Moment hierarchy for a compass-type model on a six-coordinated trigonal net, K = (1, 0.6)

Spins 1/2 with Pauli matrices σ = (X, Y, Z) sit on an infinite six-coordinated trigonal net. Its 3D cell has three sites (A1 to A3), and A2(1,0,−1) is A2 shifted by (1,0,−1) cells. Each cell's nine bonds form two symmetry classes:
class 1, K₁ = 1: x-bonds A1–A2, A1–A2(1,0,−1), A1–A3(1,0,0), A1–A3(0,−1,0), A2–A3, A2–A3(0,−1,1) (making a connected net)
class 2, K₂ = 0.6: y-bonds A1–A2(0,0,−1), A1–A3, A2–A3(0,0,1) (making triangles)
H = Σ K σᵞᵢσᵞⱼ counts each bond once. Here γ is the bond's own axis. Bound the ground-state energy per site, e.

Bounds and proved ranges are rounded outwards (lower ends down, upper ends up), and a tiny safety margin can shift even round values. Gaps and percentages come from the printed numbers.

Let k₁, k₂ be the means of ⟨σᵞσᵞ⟩ over each class. Then e = 2k₁ + 0.6 k₂. Squares give a first bound. Products are symmetrized, so that anticommuting strings cancel, and a string outside H is bounded by ±1.
Call A1 site 0 and A2, A3(1,0,0), A3(0,−1,0), A2(1,0,−1), A3, A2(0,0,−1) sites 1 to 6, with T₁ = X₀X₁+X₀X₂+X₀X₃+X₀X₄ and T₂ = Y₀Y₅+Y₀Y₆. For V = 4.1 + T₁ + 0.6 T₂,
  0 ≤ V² = 16.81 + 8.2 T₁ + 4.92 T₂ + T₁² + 1.2 T₁T₂ + 0.36 T₂².
On average T₁ = 4k₁, T₂ = 2k₂, T₁² ≤ 16, T₁T₂ = 0 and T₂² = 2 + 2k₂, so 32.8 k₁ + 10.56 k₂ ≥ −33.53.
Multiplying by 5/88 gives e ≥ −1.90512 + R, with the remainder R = 0.13637 k₁ (rounded away from zero). Since k₁ ≥ −1, R ≥ −0.13637. So e ≥ −2.0415.

Any state bounds e from above. These repeat a unit along the given cell vectors, perhaps with commuting or disjoint gates on top, so that interval arithmetic can evaluate them on the infinite lattice.
optimized unit | repeated by | e ≤
six unentangled spins | (1,1,0) (1,0,−1) (0,1,−1) | −2 + 10⁻⁶
six spins with 18 commuting gates exp(−iθSᶻSᶻ), one a bond, in local axes | (1,1,0) (1,0,−1) (0,1,−1) | −2.0209
one 12-site cluster | (1,0,1) (1,0,−1) (0,2,0) | −2.0123
one 12-site cluster joined by three 4-site gates | (1,0,1) (1,0,−1) (0,2,0) | −2.0175

The matrix ⟨P†Q⟩ over any list of operators is positive semidefinite in every state. A ground state averaged over symmetries keeps its energy, so entries can be equated under translations and 6 point operations, and many vanish or coincide by spin symmetries and time reversal. Optimizing over the remaining entries, or moments, is a semidefinite program, whose dual certificate is verified in interval arithmetic. The list is centred on A1, with 1 included, and reach is the sum of an operator's sites' distances from the centre, in bonds. For example, with A1, A2, A3, A3(1,0,0) as sites 0 to 3, the matrix's real part includes
P \ Q | X₀ | X₁ | X₃ | iZ₀Y₂
X₀ | 1 | k₁ | k₁ | k₂
X₁ | k₁ | 1 | ⟨X₁X₃⟩ | 0
X₃ | k₁ | ⟨X₁X₃⟩ | 1 | 0
iZ₀Y₂ | k₂ | 0 | 0 | 1

rung | operators added (how many) | moments | e ≥ | relative gap to −2.0209 | uncertified k₁, k₂ | seconds
1 | X, Y, Z to reach 1 (21); H's own bond strings to reach 1 (6) | 10 | −2.0391 | 0.90% | −0.98, −0.12 | <0.1
2 | X, Y, Z to reach 3 (219); H's own bond strings to reach 3 (32) | 236 | −2.0348 | 0.69% | −0.99, −0.11 | <0.1
3 | other Pauli strings on bonds to reach 2 (80) | 326 | −2.0233 | 0.12% | −0.99, −0.07 | 0.2
4 | products of spins two steps apart to reach 2 (279) | 755 | −2.0214 | 0.025% | −0.99, −0.07 | 0.5
5 | three-spin products to reach 2 (405) | 1342 | −2.0210 | 0.0049% | −0.99, −0.07 | 1
6 | H's own bond strings to reach 4 (49); other Pauli strings on bonds to reach 5 (904); products of spins two steps apart to reach 3 (585); three-spin products to reach 3 (1053) | 4387 | −2.0210 | 0.0049% | −0.99, −0.07 | 26
Three-spin products live on connected triples.

Starting from rung 5's −2.0210, each group of operators is either dropped or extended by one shell, and the extensions' gains were used to choose rung 6:
operators | e ≥ if dropped | next reach (how many) | moments | e ≥ if extended
X, Y, Z | −2.0210 | 4 (459) | 2692 | −2.0210
H's own bond strings | −2.0210 | 4 (49) | 1604 | −2.0210
other Pauli strings on bonds | −2.0210 | 3 (256) | 1510 | −2.0210
products of spins two steps apart | −2.0210 | 3 (585) | 2048 | −2.0210
three-spin products | −2.0214 | 3 (1053) | 2184 | −2.0210

Rung 5 raises the −2.0415 worked out above to −2.0210, with a separate certificate that isn't printed. So −2.0210 ≤ e ≤ −2.0209. Diagonalizing 12 sites with periods (1,1,−2) (1,0,1) (0,1,1) gives an uncertified −2.0209. Minimizing and maximizing a mean under rung 5 and e ≤ −2.0209 bounds it too.
symmetry-averaged mean | rung 6, uncertified | best trial state | proved range
k₁ | −0.990 | −0.990 | −0.991 to −0.989
k₂ | −0.067 | −0.067 | −0.070 to −0.065

At other values of K₂, rung 5 and a state with commuting gates, its repeating unit and angles chosen afresh for each row, give these bounds, beside the rung's uncertified means:
K₂ | e ≥ | e ≤ | relative gap | k₁ | k₂
0 | −2.0001 | −1.9999 | 0.010% | −1.00 | 0.00
0.2 | −2.0025 | −2.0024 | 0.0050% | −1.00 | −0.02
0.4 | −2.0096 | −2.0095 | 0.0050% | −1.00 | −0.05
0.8 | −2.0364 | −2.0362 | 0.0098% | −0.98 | −0.09
1 | −2.0555 | −2.0553 | 0.0097% | −0.98 | −0.10
1.4 | −2.1040 | −2.1035 | 0.024% | −0.96 | −0.14